A sum of squares for a compass model on an infinite chain of linked triangles

Each site has a spin ½ with Pauli matrices X, Y, Z, and a string is a product of these. H is the sum of h over all shifts of the site numbers by multiples of 3. Enclose the ground-state energy per cell, e₀, for
  (a) h = −X₁X₂ + 2X₁X₃ − 2Y₂Y₃ − 2Z₃Z₄
  (b) h = −X₁X₂ − 2Z₁Z₃ + 2X₂X₃ + 2Y₃Y₄

Bounds are rounded outwards (lower ones down, upper ones up). Unless stated otherwise, percentages come from the rounded numbers as printed.

(a) Giving each term its own lowest eigenvalue, e₀ ≥ −7. The aim is to write the energy as a constant plus squares A†A, whose means cannot be negative. H is unchanged by shifts. Average the ground state over them, and write ≃ between operators that then have equal means. In A†A, two strings with real coefficients leave a cross term only if they commute, and a relative factor i reverses that. Take
  A₁ = 3 − 6Z₃Z₄ + iX₁Z₂Y₃ + 5iZ₃Y₄X₅
    A₁†A₁ = 71 − 36Z₃Z₄ − 12X₁Z₂X₃Z₄ − 60X₄X₅ ≃ 71 − 36Z₃Z₄ − 12X₁Z₂X₃Z₄ − 60X₁X₂
  A₂ = 5X₁X₃ + 12Y₂Y₃ − 5Z₃Z₄ − 10iX₁Y₂Z₃ − 8iY₂X₃Z₄
    A₂†A₂ = 358 − 180Y₂Y₃ + 240X₁X₃ − 192Z₃Z₄
  A₃ = 5Y₂ − 3Y₃ + 3iX₁Z₂ + iX₃Z₄
    A₃†A₃ = 44 − 30Y₂Y₃ − 30X₁X₂ − 6Z₃Z₄ + 6X₁Z₂X₃Z₄
Let W = A₁†A₁ + A₂†A₂ + 2A₃†A₃, and compare it with the energy term by term:
operator | coefficient in W | in 120h
X₁X₂ | −60 + 2·(−30) = −120 | −120
X₁X₃ | 240 | 240
Y₂Y₃ | −180 + 2·(−30) = −240 | −240
Z₃Z₄ | −36 − 192 + 2·(−6) = −240 | −240
X₁Z₂X₃Z₄ | −12 + 2·6 = 0 | 0
1 | 71 + 358 + 2·44 = 517 | 0
So 120h ≃ W − 517. As ⟨W⟩ ≥ 0, e₀ ≥ −517/120 ≥ −4.3084.

For an upper bound, take the state (unnormalized, with Z = 1 on ↑), repeated every three sites:
  2|↑↑↓⟩ − |↑↓↑⟩ − 3|↓↑↑⟩ + 5|↓↓↓⟩ on sites 1, 2 and 3, with ⟨Z₁⟩ = −29/39, ⟨Z₃⟩ = −19/39, ⟨X₁X₂⟩ = ⟨Y₂Y₃⟩ = 2/3, ⟨X₁X₃⟩ = −22/39
A term's mean is the product of its parts' means in the blocks. This gives ⟨h⟩ = −2/3 + 2·(−22/39) − 2·(2/3) − 2·(−19/39)·(−29/39) = −5860/1521 ≤ −3.8527.

Hence −4.3084 ≤ e₀ ≤ −3.8527, a gap of 12% of the trial energy's depth below the spectrum's mean (at 0). A ring of 12 sites gives −4.062 (uncertified). Of the unrounded lower bound's slack in that ring, in shares rounded to add up, the squares in turn hold 28%, 56%, 16%.

(b) Term by term, e₀ ≥ −7. Average as before. Take
  A₁ = 8 − 2X₁X₂ − 6Z₁Z₃ + 6X₂X₃ + 3iZ₁X₃Y₄ + 3iX₂Z₃Y₄
    A₁†A₁ = 158 − 32X₁X₂ − 96Z₁Z₃ + 96X₂X₃ − 24X₁X₃ − 12Y₁X₂X₃Y₄ + 72Y₃Y₄
  A₂ = 4 + 3Y₃Y₄ − 2X₄X₅ − 2iY₁X₂Z₃ − 2iZ₁X₂Y₃ + 2X₁X₃
    A₂†A₂ = 41 + 24Y₃Y₄ − 16X₄X₅ + 24X₁X₃ + 12Y₁X₂X₃Y₄ − 8X₁X₃X₄X₅ ≃ 41 + 24Y₃Y₄ − 16X₁X₂ + 24X₁X₃ + 12Y₁X₂X₃Y₄ − 8X₁X₃X₄X₅
Let W = A₁†A₁ + A₂†A₂:
operator | in W | in 48h
X₁X₂ | −32 − 16 = −48 | −48
Z₁Z₃ | −96 | −96
X₂X₃ | 96 | 96
Y₃Y₄ | 72 + 24 = 96 | 96
X₁X₃ | −24 + 24 = 0 | 0
Y₁X₂X₃Y₄ | −12 + 12 = 0 | 0
X₁X₃X₄X₅ | −8 | 0
1 | 158 + 41 = 199 | 0
So 48h ≃ W − 199 + 8X₁X₃X₄X₅. As ⟨W⟩ ≥ 0 and no string's mean exceeds 1 in size, e₀ ≥ (−199 − 8)/48 = −69/16 = −4.3125.

For an upper bound, start from the uniform mixture with X₁X₂ = 1, X₂X₃ = −1, repeated every three sites. With c = cos θ and s = sin θ, U = exp(iθG/2) has U†PU = cP + i·sPG if P anticommutes with G. Apply U, with all its repeats, in turn for
  G = X₂Z₃Y₄, c₁ = 4/5, s₁ = −3/5
  G = Z₁X₂Y₃, c₂ = 12/13, s₂ = −5/13
  G = Y₃Z₄X₅, c₃ = 40/41, s₃ = −9/41
Only products of the fixed strings have nonzero means in the starting state, so ⟨X₁X₂⟩ = c₁c₂c₃ + s₁c₂s₃ = 2244/2665, ⟨Z₁Z₃⟩ = −c₁s₂c₃ − s₁s₂s₃ = 187/533, ⟨X₂X₃⟩ = −c₁c₂c₃ − s₁c₂s₃ = −2244/2665, ⟨Y₃Y₄⟩ = s₁c₂c₃ − c₁c₂s₃ = −1008/2665. This gives ⟨h⟩ = −2244/2665 − 2·(187/533) + 2·(−2244/2665) + 2·(−1008/2665) ≤ −3.9842.

Hence −4.3125 ≤ e₀ ≤ −3.9842, a gap of 8.2% of the trial energy's depth below the spectrum's mean (at 0). A ring of 12 sites gives −4.064. The squares hold 47%, 38%, and the leftover terms 15%.